Using the spin of an open shell in a 2-RDM bound: 5 electrons in 6 orbitals of the radical [O]OS

The radical HO₂S (SMILES [O]OS, with its heavy atoms numbered from the left). It lies in the xy plane. Bond lengths in Å: O1–O2 1.29. We keep 5 electrons in 6 localized ROHF/6-31G orbitals of the doublet, and freeze the other 28. Filled in the mean field: 1 = πz(O1–O2), 2 = p(O1). Half filled: 3 = πz*(O1–O2). Empty: 4 = outer p(O1), 5 = outer πz(O1–O2), 6 = outer πz′(O1–O2). Outer orbitals lie beyond the valence shells.

H = Σ h_pq E_pq + ½ Σ (pq|rs)(E_pq E_rs − δ_qr E_ps), where E_pq = a_p†a_q + b_p†b_q, and a and b annihilate up and down electrons. Our bounds are for this finite model, defined by these rounded integrals, with h_pq = h_qp, (pq|rs) = (qp|rs) = (rs|pq) and all others zero. Repulsion integrals under 10 were replaced by their mean field. All energies are in millihartree.
h11 = −2573, h22 = −2861, h33 = −2749, h44 = −1281, h55 = −1223, h66 = −940, h13 = −230, h15 = 287, h16 = −82, h24 = 469, h35 = 228, h36 = 383, h56 = −167
(11|11) = 697, (11|22) = 402, (11|33) = 464, (11|44) = 357, (11|55) = 507, (11|66) = 462, (22|22) = 801, (22|33) = 686, (22|44) = 630, (22|55) = 470, (22|66) = 431, (33|33) = 731, (33|44) = 554, (33|55) = 509, (33|66) = 465, (44|44) = 543, (44|55) = 411, (44|66) = 381, (55|55) = 468, (55|66) = 426, (66|66) = 405
(13|13) = 105, (15|15) = 85, (16|16) = 61, (23|23) = 36, (24|24) = 146, (34|34) = 14, (35|35) = 88, (36|36) = 76, (45|45) = 15, (46|46) = 12, (56|56) = 129
(11|13) = −114, (11|15) = −136, (11|16) = 94, (11|24) = −45, (11|35) = 34, (11|36) = −88, (11|56) = −121, (22|13) = 123, (22|15) = −54, (22|16) = −10, (22|24) = −210, (22|35) = −129, (22|36) = −126, (22|56) = 129, (33|13) = 111, (33|15) = −77, (33|24) = −175, (33|35) = −128, (33|36) = −140, (33|56) = 114, (44|13) = 86, (44|15) = −38, (44|24) = −134, (44|35) = −88, (44|36) = −87, (44|56) = 98, (55|15) = −74, (55|16) = 40, (55|24) = −80, (55|35) = −28, (55|36) = −84, (66|15) = −64, (66|16) = 30, (66|24) = −65, (66|35) = −23, (66|36) = −63
(12|23) = 13, (13|15) = 38, (13|16) = −45, (13|24) = −52, (13|35) = −69, (13|36) = −16, (13|56) = 108, (15|16) = −55, (15|24) = 30, (15|36) = 54, (15|56) = 36, (16|24) = 18, (16|35) = 45, (16|36) = −10, (16|56) = −41, (23|34) = −12, (23|45) = 18, (23|46) = 16, (24|35) = 81, (24|36) = 75, (24|56) = −52, (25|34) = 11, (26|34) = 10, (35|36) = 52, (35|56) = −69, (36|56) = −14, (45|46) = 12

How cheaply can we narrow the window on the energy E of the lowest doublet, and how much comes from its spin alone? The variational 2-RDM (two-electron reduced density matrix) lower bound, or bootstrap, is a semidefinite program. Its unknowns are the one- and two-body moments (expectation values), and it minimizes ⟨H⟩ under conditions that the true state meets. The moments that it finds, the minimizer, need not be those of any state. They can be taken real, and averaged over spin rotations and the changes of orbitals' signs that leave H unchanged. For an open shell, averaging over rotations makes the program smaller but the bound weaker. We start with the sum rules ⟨N⟩ = 5, ⟨E_pq N⟩ = 5⟨E_pq⟩ and ⟨S²⟩ = ¾, and with ⟨O†O⟩ ≥ 0 for every O that removes two electrons (the P condition), adds two (Q) or moves one (G). Our plan from the start is to take the state with Sz = S in place of the average over rotations. In the first step we compare that with some cheap conditions, and then we set a target for the gap. At each later step we try further conditions, going on to larger ones, up to a limit, if none gains much. We shortlist them by their results, and from that list keep the cheapest that meets the target, or else the cheapest that gains at least three quarters as much as the best.

For orbital 1, say, α1 = a1†a1, β1 = b1†b1, α1′ = 1 − α1, n1 = E11, m1 = 2 − n1, q1 = n1 − 1, S1 is its spin, and z1, s1 and d1 project on zero, single and double occupation. A configuration lists the number of electrons in each orbital. The upper bound comes from a trial state, here the lowest doublet eigenvector, at −8388.204. Its main configurations, with their weights rounded down, are 221000 97.9%, 122000 0.43%, 121010 0.36%, 201200 0.29%, 112100 0.17%, 210110 0.13%. Numbers are computed in floating point unless they are called proved. Proved bounds are rounded outwards. Unproved energies and gains can be off by 1 in their last digit, as we round them so that they add up. Working uses the printed numbers, an expectation value given without working uses the unrounded moments, and a 0 may be a small number rounded.

Step 1. P, Q and G give −8392.800, which leaves a gap of 4.596. We show a few of the moments, rounded, in units of 10⁻⁵. We mostly pick ones that differ a lot from the trial state's, or that a test below depends on.
moment | meaning | trial state | minimizer
d4 | outer p(O1) doubly occupied | 300 | 341
m2n4 | holes in p(O1) times electrons in outer p(O1) | 1715 | 2065
S1·S2 | spin correlation of πz(O1–O2) and p(O1) | −3 | 125
S1·S3 | spin correlation of πz(O1–O2) and πz*(O1–O2) | −185 | −363
S2·S5 | spin correlation of p(O1) and outer πz(O1–O2) | 19 | 71
E51 | an electron from πz(O1–O2) to outer πz(O1–O2) | −142 | −5
E42E53 | electrons from p(O1) to outer p(O1) and from πz*(O1–O2) to outer πz(O1–O2) | −5289 | −6216
Against the trial state, the minimizer changes the terms of H that move no electrons by +4.97. Among the others, it saves most on moving two electrons from p(O1) and πz*(O1–O2) to outer p(O1) and outer πz(O1–O2) (−1.68), then an electron from πz(O1–O2) to outer πz(O1–O2) (−1.52), then a pair from πz(O1–O2) to outer πz(O1–O2) (−1.43).

In this step we search separately for inequalities that involve the total spin, and reserve up to two numbered tests for them, even if other kinds of test promise more. To find the other numbered tests, we scan thousands of simple inequalities and equations at the minimizer, and pick a few that it breaks, favouring short ones with a large estimated gain. For contrast, we sometimes add one that it meets.

(1) Let T = S2 + S4, the spin of p(O1) and outer p(O1), and R = S − T. They must couple to spin ½, so T·S = ½(S² + T² − R²) is 0 if T² = 0, and otherwise has these ranges: T² = ¾, −¼ to ¾; T² = 2, −½ to 1. So T² − T·S ≥ 0.
⟨T·R⟩ = ⟨S1·S2 + S2·S3 + S2·S5 + S2·S6 + S1·S4 + S3·S4 + S4·S5 + S4·S6⟩ = 125 + 36 + 71 + 57 + 38 + 21 + (−47) + (−52) = 249
With T·S = T² + T·R, ⟨T² − T·S⟩ = ⟨−T·R⟩ = −249, which is impossible. The trial state gives 25.7.

(2) While p(O1) holds one electron, the other orbitals have spin 0 or 1, to make ½ in all. Then S2·S = ½(S² + S2² − (S − S2)²) is ¾ or −¼. So S2·S ≤ ¾ s2.
⟨S2·S⟩ = ⟨¾ s2 + S1·S2 + S2·S3 + S2·S4 + S2·S5 + S2·S6⟩ = ¾(824) + 125 + 36 + (−373) + 71 + 57 = 534
⟨¾ s2 − S2·S⟩ = ¾(824) − 534 = 84, so it holds. The trial state gives 328.

(3) X = m2 − n4, or 2 less the electrons in p(O1) and outer p(O1), takes integer values, so X² ≥ X.
⟨X⟩ = ⟨m2 − n4⟩ = 1512 − 1281 = 231
⟨X²⟩ = ⟨m2 + n4 + 2 z2 + 2 d4 − 2 m2n4⟩ = 1512 + 1281 + 2(344) + 2(341) − 2(2065) = 33
⟨½X(X − 1)⟩ = ½(33) − ½(231) = −99, which is impossible. The trial state gives 0.1.

Erdahl's T1 condition is ⟨O†O + OO†⟩ ≥ 0 for any sum O of products of three annihilators. The three-body terms cancel. T2 is like T1, but for products of a creator followed by two annihilators. Braces limit O to some orbitals. Three sets in braces give the orbitals for each of O's three factors. Doublet or quartet limits O to that spin. We can ask that a few orbitals have a positive reduced density matrix, with only the electron numbers and spins that the other orbitals can complete. Its higher moments are new unknowns, shared with any other condition on those orbitals.
A condition's cost is its number of Lagrange multipliers: one for an equation or inequality, and r(r + 1)/2 for each spin block with r rows, which makes 2034 for P, Q and G. Its least eigenvalue is that of its matrix at the current minimizer, in the moments' units, with a row for each distinct product of operators. Its gain is the rise in the bound when we add it and solve again. A density matrix has a row for each allowed state. Higher moments are chosen to make the least eigenvalue as large as possible, even where kept conditions share them.
Instead of averaging over rotations, we can take the member |ψ⟩ of the multiplet with Sz = S. Its up and down moments are then separate unknowns, the sum rules say that N↑ − 3, N↓ − 2 and S₊ = Σ a_p†b_p annihilate it, and each block has one change in Sz instead of one spin.
To search for good orbitals for a type of condition, we estimate the gains of many choices, solve with up to three of the most promising, and list the best. Other candidates may just take the orbitals of a numbered test. In all we solve with 13 conditions, and list 8.
condition | cost | least eigenvalue | gain
(1) alone | 1 | – | 0.134
(1) for every choice of orbitals | 15 | – | 0.134
(3) for every choice of orbitals | 15 | – | 0.195
T2 on {1,3} | 39 | −125 | 0.046
density matrix of {1,3,5,6} | 846 | −8.5 | 1.710
doublet T1 on {2,4}{3,4,5,6}{1,2,3,5,6} | 1128 | −185 | 1.284
doublet T2 on {1,3,5}†{2,4}{1,3,5,6} | 1176 | −286 | 0.547
P, Q and G for Sz = S | 5772 | – | 3.827
Taking Sz = S gains most in this table, but we put a low cap on the others' cost. Adding all of T1 instead would gain 2.070 at a cost of 2695. As planned, we take Sz = S from now on, and the gap falls to 0.769. We set a target of 0.07.

Step 2.
moment | meaning | trial state | minimizer
m2 | holes in p(O1) | 1115 | 1334
m2q3 | holes in p(O1) times excess electrons in πz*(O1–O2) | −81 | 127
α2 − β2 | spin density of p(O1) | 78 | 225
α3 − β3 | spin density of πz*(O1–O2) | 98381 | 98236
E42² | a pair from p(O1) to outer p(O1) | −10865 | −11386

The negative eigenvalues of the whole T1 matrix, over spin orbitals, add up to −1193 in those units, with most weight on products of the orbitals 234 (10%), 235 (8%), 124 (7%) and 145 (6%). Those of T2 add up to −5439, led by 1†13 (4%), 4†24 (3%), 3†15 (3%) and 4†34 (3%).

(4) In a doublet, the spins of p(O1) and outer p(O1) are correlated equally along every axis, since 3 S2z S4z − S2·S4 has spin 2, which can't couple ½ to ½.
⟨3 S2z S4z − S2·S4⟩ = ⟨−½ α2′α4 + ½ β2′α4 + ½ α2′β4 + a2†b4†b2a4 − ½ β2′β4⟩ = −½(553) + ½(363) + ½(329) + 223 − ½(608) = −11.5, which is impossible.

Spin-resolved P, Q and G count only the part of O|ψ⟩ whose spin equals its Sz = M ≥ 0. With O′ = [S₊, O] and O″ = [S₊, O′], its squared norm is ⟨O†O⟩ − ⟨O′†O′⟩/(2M + 2) + ⟨O″†O″⟩/(2(2M + 2)(2M + 3)).
(5) O = α2′ − α4 leads to M = ½, and has O′ = a2†b2 + a4†b4 and O″ = 0.
⟨O†O⟩ = ⟨α2′ + α4 − 2 α2′α4⟩ = 6
⟨O′†O′⟩ = ⟨α2′ + β4 − α2′β2′ − 2 a2†b4†b2a4 − α4β4⟩ = 44
So the part with that spin has a squared norm proportional to 3⟨O†O⟩ − ⟨O′†O′⟩ = 3(6) − 44 = −26, which is impossible. The trial state gives 34. Mixing in 26/60 ≈ 43% of the trial state would repair it, so alone it can close at most that much of the gap.

T2′ extends T2 by letting each of its two squares add its own single annihilators, on any of the same orbitals, to O. The quadrupole sum rules say that all two-body operators of spin 2 have zero expectation in a doublet.
We solve with 12 conditions, and list 9.
condition | cost | least eigenvalue | gain
(5) alone | 1 | – | 0.013
T1 on {2,3,4} | 92 | −25 | 0.054
T2 on {2,4} | 116 | −0.82 | 0.000
quadrupole sum rules | 120 | – | 0.137
T2 on {1,3,5}†{2,4}{2,4} | 252 | −58 | 0.094
T2′ on {1,3,5}†{2,4}{2,4} | 662 | −58 | 0.094
spin-resolved Q | 786 | −31 | 0.017
spin-resolved P | 786 | −26 | 0.052
spin-resolved G | 3294 | −59 | 0.332
We keep spin-resolved G, and the gap falls to 0.437.

Step 3.
moment | meaning | trial state | minimizer
m1m2 | holes in πz(O1–O2) times holes in p(O1) | 250 | 410
m1n5 | holes in πz(O1–O2) times electrons in outer πz(O1–O2) | 1234 | 1299
α2 − β2 | spin density of p(O1) | 78 | 134
α3 − β3 | spin density of πz*(O1–O2) | 98381 | 98306
E42² | a pair from p(O1) to outer p(O1) | −10865 | −11181

The negative eigenvalues of T1 add up to −492, led by 234 (10%), 235 (9%), 145 (6%) and 135 (6%). Those of T2 add up to −2304, led by 4†24 (4%), 1†13 (3%), 3†15 (3%) and 1†23 (2%).

(6) X = α5 + α6 − α1′ takes integer values, so X(X − 1) ≥ 0.
⟨½X(X − 1)⟩ = ⟨α1′ − α1′α5 − α1′α6 + α5α6⟩ = 486 − 313 − 194 + 10 = −11, which is impossible. The trial state gives 0.

(7) In a doublet, the spins of πz(O1–O2) and outer p(O1) are correlated equally along every axis, since S1·S4 − 3 S1z S4z has spin 2, which can't couple ½ to ½.
⟨S1·S4 − 3 S1z S4z⟩ = ⟨½ α1′α4 − ½ β1′α4 − ½ α1′β4 − a1†b4†b1a4 + ½ β1′β4⟩ = ½(33) − ½(163) − ½(21) − (−3) + ½(122) = −11.5, which is impossible.

We solve with 27 conditions, and list 12. From a long list like this one we also drop some at random, but never the best of all.
condition | cost | least eigenvalue | gain
(6) alone | 1 | – | 0.009
quadrupole sum rules | 120 | – | 0.028
density matrix of {2,3,4} | 218 | – | 0.039
density matrix of {1,5,6} | 218 | – | 0.028
T2′ on {4}†{1,3}{3,5,6} | 732 | −3.2 | 0.001
spin-resolved Q | 786 | −3.0 | 0.004
spin-resolved P | 786 | −7.4 | 0.016
T1 on {1,3,4,5,6} | 2660 | −26 | 0.081
T2 on {1,2,3,4}†{2,4}{1,2,3,4} | 5112 | −10 | 0.008
T2′ on {1,3,5}†{1,3,5,6}{1,3,5,6} | 5892 | −27 | 0.076
T2 on {1,3,5,6} | 8432 | −32 | 0.085
all of T1 | 8610 | −44 | 0.250
We keep all of T1, and the gap falls to 0.187.

Step 4.
moment | meaning | trial state | minimizer
m2 | holes in p(O1) | 1115 | 1152
q3 | excess electrons in πz*(O1–O2) | 419 | 442
α1 − β1 | spin density of πz(O1–O2) | 926 | 943
α3 − β3 | spin density of πz*(O1–O2) | 98381 | 98344
E31E42 | electrons from πz(O1–O2) to πz*(O1–O2) and from p(O1) to outer p(O1) | 5932 | 6089
Against the trial state, the minimizer changes the terms of H that move no electrons by +0.528. Among the others, it saves most on moving two electrons from πz(O1–O2) and p(O1) to πz*(O1–O2) and outer p(O1) (−0.164), then a pair from p(O1) to outer p(O1) (−0.141), then two electrons from p(O1) and πz*(O1–O2) to outer p(O1) and outer πz(O1–O2) (−0.111).

The negative eigenvalues of T2 add up to −141, led by 4†24 (12%), 1†13 (4%), 4†26 (3%) and 6†15 (3%).

condition | cost | least eigenvalue | gain
quadrupole sum rules | 120 | – | 0.009
spin-resolved P | 786 | −1.3 | 0.002
spin-resolved Q | 786 | 0.11 | 0.000
density matrices of {1,2,3}, {1,2,4}, {1,2,5} and {1,5,6} | 872 | – | 0.002
T2 on {1,3,5,6} | 8432 | −1.2 | 0.004
T2′ on {1,2,3,4,5,6}†{3,4}{2,3,4,5,6} | 24456 | −8.6 | 0.061
The last addition has cut the gain of T2 on {1,3,5,6} from 0.085 to 0.004. We keep T2′ on {1,2,3,4,5,6}†{3,4}{2,3,4,5,6}, and the gap falls to 0.126.

Step 5.
moment | meaning | trial state | minimizer
m2 | holes in p(O1) | 1115 | 1144
m1m2 | holes in πz(O1–O2) times holes in p(O1) | 250 | 277
α2 − β2 | spin density of p(O1) | 78 | 96
α3 − β3 | spin density of πz*(O1–O2) | 98381 | 98355
E52E43 | electrons from p(O1) to outer πz(O1–O2) and from πz*(O1–O2) to outer p(O1) | 1868 | 1795

The negative eigenvalues of T2 add up to −163, led by 1†13 (6%), 6†15 (4%), 4†24 (4%) and 5†16 (4%).

We solve with 9 conditions, and list 8.
condition | cost | least eigenvalue | gain
quadrupole sum rules | 120 | – | 0.010
density matrix of {1,5,6} | 218 | – | 0.003
spin-resolved Q | 786 | 0.12 | 0.000
spin-resolved P | 786 | −0.85 | 0.004
T2 on {1,3,5,6} | 8432 | −2.6 | 0.014
T2 on {1,2,3,5,6}†{1,3,5,6}{1,2,3,5,6} | 31620 | −3.1 | 0.020
all of T2 | 102132 | −9.4 | 0.110
all of T2′ | 109632 | −18 | 0.110
The last addition has raised the gain of T2 on {1,3,5,6} from 0.004 to 0.014. We keep all of T2, and the gap falls to 0.016.

That meets the target. All three spin-resolved conditions and the quadrupole sum rules, in place of our additions, would leave 0.382. Leaving out each addition in turn would lose 0.002, 0.002, 0.000 and 0.110. So T2′ on {1,2,3,4,5,6}†{3,4}{2,3,4,5,6}, the costliest that the target can spare, could now be dropped, which would save 24456 and leave a gap of 0.016. For comparison, P, Q and G for Sz = S would leave 0.221 with all of T1 at a cost of 8610, or 0.020 with all of T2′ at a cost of 109632.

For the conditions that we kept, the Lagrange multipliers write H as a constant plus terms with nonnegative expectation values (a sum-of-squares certificate, too long to print). Rounding them and the trial state, checking in exact arithmetic and rounding the result outwards proves −8388.220 ≤ E ≤ −8388.203.
Evaluating the certificate in the trial state shows where the remaining gap is, rounded so as to add up: 0.007 in spin-resolved G and 0.009 in all of T2. The other conditions have under 0.001 each.